Lehmann's bounds on three ¹A₁′ levels of H₆⁴⁺ (centred pentagon, R = 2 bohr)

Two electrons move in the continuum around fixed nuclei: H(2), H(3), H(4), H(5) and H(6) go round a regular pentagon, at a distance R from H(1) at its centre, where R = 2. In atomic units Ĥ = h₁ + h₂ + 1/r₁₂, with h = −∇²/2 − 1/r_H(1) − 1/r_H(2) − 1/r_H(3) − 1/r_H(4) − 1/r_H(5) − 1/r_H(6). Energies omit the nuclear repulsion, 5·1/2 + 5·1/2.351 + 5·1/3.804 ≈ 5.941. The point group is D5h, with H(1) at (0, 0, 0) and H(2) at (2.00, 0, 0) and the others placed by symmetry. In the sector ¹A₁′ (totally symmetric), the levels are E₀ ≤ E₁ ≤ …, with each multiplet counted once. Enclose the lowest few together.

Energy bounds are rounded outwards (lower ones and ρ down, upper ones up), and certified gaps are rounded up. Heights above E₀ and their percentages come from the printed bounds.

The states of h below −0.94 are counted by the eigenvalues above 1 of its Birman–Schwinger kernel. Expanding that in 1224 Sturmians, with a bound on the rest, shows that eigenvalue number 24 is at most 0.959, so there are only 23: 4×a₁′ + 3×e₁′ + 3×e₂′ + 3×a₂″ + e₁″ + e₂″. Gaussian orbitals |i⟩ approximate those, and e₁″ + a₁′ + e₁′ + e₂′ more allow for correlation. Bounds on their residuals prove h ≥ Σ eᵢ|i⟩⟨i| − 0.94(1 − P), where P projects on all 30. These are the main ones used below, with their radius about the centre of charge, their mean inverse distance from each kind of centre (which shows where they sit) and their e:

orbital | √⟨r²⟩ | ⟨1/r_H(1)⟩ | ⟨1/r_H(2)⟩ | e
1a₁′ | 1.43 | 1.09 | 0.52 | −2.9931
1e₁′ | 2.06 | 0.57 | 0.54 | −2.3977
2a₁′ | 2.30 | 0.84 | 0.49 | −1.9570
1e₂′ | 2.40 | 0.47 | 0.54 | −1.9135
3a₁′ | 2.9 | 0.41 | 0.34 | −1.3895
4a₁′ | 4.2 | 0.42 | 0.29 | −1.1080

Without repulsion a configuration has its bare energy, the sum of its e. A state with an electron outside P is only known to lie above −2.9931 − 0.94 = −3.9331, a ceiling on every bound from these orbitals. Bazley's projection restores part of the repulsion: by Cauchy–Schwarz, 1/r₁₂ is at least the operator that is (Q r₁₂ Q)⁻¹ on a set Q of configurations and 0 elsewhere, so that replacement lowers every level.

Alone in Q, a configuration is lifted by 1/⟨r₁₂⟩, which is less than its true ⟨1/r₁₂⟩, while the others stay at their bare energies. The lowest few are:

sector | configuration | bare | ⟨r₁₂⟩ | bare + 1/⟨r₁₂⟩ | ⟨1/r₁₂⟩
¹A₁′ | (1a₁′)² | −2.9931 − 2.9931 = −5.9862 | 1.846 | −5.44 | 0.712
¹A₁′ | 1a₁′ 2a₁′ | −2.9931 − 1.9570 = −4.9501 | 2.370 | −4.53 | 0.656
¹A₁′ | (1e₁′)² | −2.3977 − 2.3977 = −4.7954 | 2.600 | −4.41 | 0.568
¹A₁′ | 1a₁′ 3a₁′ | −2.9931 − 1.3895 = −4.3826 | 3.065 | −4.06 | 0.399
¹A₁′ | 1a₁′ 4a₁′ | −2.9931 − 1.1080 = −4.1011 | 4.149 | −3.86 | 0.338
¹A₁′ | (2a₁′)² | −1.9570 − 1.9570 = −3.9140 | 2.950 | −3.58 | 0.473
¹A₁′ | (1e₂′)² | −1.9135 − 1.9135 = −3.8270 | 2.831 | −3.47 | 0.523

That projection supplies a ρ ≤ Eₙ. Take the lowest n Ritz functions ψ of K correlated Gaussians, with upper bounds λ and residuals r = (Ĥ − λ)ψ. If their matrix of (Ĥ − x)(Ĥ − ρ) has k negative eigenvalues, then at least k levels lie between x and ρ, so Eₙ₋ₖ > x. That is Lehmann's bound. Even with half its kinetic energy, h is certified to stay above −3.7. So with T the electrons' kinetic energy and any s > 0, Ĥ + c ≥ (T + s)/2 for c = 7.4 + s/2. Dividing the product by Ĥ + c gives a weighted bound, in which (ρ + c)μ takes the place of ‖r‖² when x is near λ, for a certified μ ≥ 2⟨r|(T + s)⁻¹|r⟩. For comparison, "one by one" estimates the gap from applying that to single functions from the top down, each taking as its ρ the better of the result for the level above and Bazley's bound on it.

¹A₁′ has 5·6/2 (a₁′⊗a₁′) + 4·5/2 (e₁′⊗e₁′) + 4·5/2 (e₂′⊗e₂′) + 3·4/2 (a₂″⊗a₂″) + 2·3/2 (e₁″⊗e₁″) + 1·2/2 (e₂″⊗e₂″) = 45 configurations. With Q made from the lowest orbitals:

orbitals | size of Q | E₀ ≥ | E₁ ≥ | E₂ ≥ | E₃ ≥
1 | 1 | −5.4446 | −4.9501 | −4.7954 | −4.3826
3 | 2 | −5.4282 | −4.9501 | −4.3826 | −4.3813
4 | 4 | −5.4065 | −4.4893 | −4.3826 | −4.3165
6 | 5 | −5.4052 | −4.4879 | −4.3826 | −4.2956
9 | 7 | −5.4018 | −4.4875 | −4.3826 | −4.2936
14 | 14 | −5.3970 | −4.4775 | −4.2894 | −4.1011
23 | 30 | −5.3934 | −4.4634 | −4.2812 | −4.0417
26 | 37 | −5.3899 | −4.4598 | −4.2790 | −4.0333
30 | 45 | −5.3859 | −4.4501 | −4.2768 | −4.0332

Take n = 3, ρ = −4.034, s = 1 and c = 7.9. In brackets is each Ritz value's gap to its weighted lower bound, with both rounded outwards:

K | λ₀ | λ₁ | λ₂ | seconds
3 | −5.230 (1.474) | −4.289 (1.678) | −4.124 (1.627) | 0.2
6 | −5.324 (0.408) | −4.357 (1.188) | −4.191 (0.909) | 0.6
12 | −5.355 (0.064) | −4.392 (0.591) | −4.224 (0.467) | 1.5
24 | −5.362 (0.019) | −4.403 (0.104) | −4.241 (0.184) | 4.8
48 | −5.3648 (0.0033) | −4.407 (0.018) | −4.245 (0.036) | 18
96 | −5.36521 (0.00041) | −4.4083 (0.0028) | −4.2464 (0.0051) | 70

At K = 96, the certified gaps compare with the estimates from the matrix's diagonal alone:

level | ‖r‖²/(ρ − λ) | unweighted gap | μ(ρ + c)/(ρ − λ) | weighted gap | one by one
E₀ | 0.0853/1.33121 ≈ 0.064 | 0.065 | 0.000137·3.866/1.33121 ≈ 0.00040 | 0.00041 | 0.00050
E₁ | 0.0893/0.3743 ≈ 0.24 | 0.24 | 0.000255·3.866/0.3743 ≈ 0.0026 | 0.0028 | 0.0059
E₂ | 0.0804/0.2124 ≈ 0.38 | 0.38 | 0.000272·3.866/0.2124 ≈ 0.0050 | 0.0051 | 0.0050

level | leading configurations (uncertified) | best enclosure | height above E₀
E₀ | (1a₁′)² 93% | [−5.36562, −5.36521] | —
E₁ | 1a₁′ 2a₁′ 57%, (1e₁′)² 30% | [−4.4111, −4.4083] | [0.95411, 0.95732] (±0.17%)
E₂ | (1e₁′)² 59%, 1a₁′ 2a₁′ 28% | [−4.2515, −4.2464] | [1.11371, 1.11922] (±0.25%)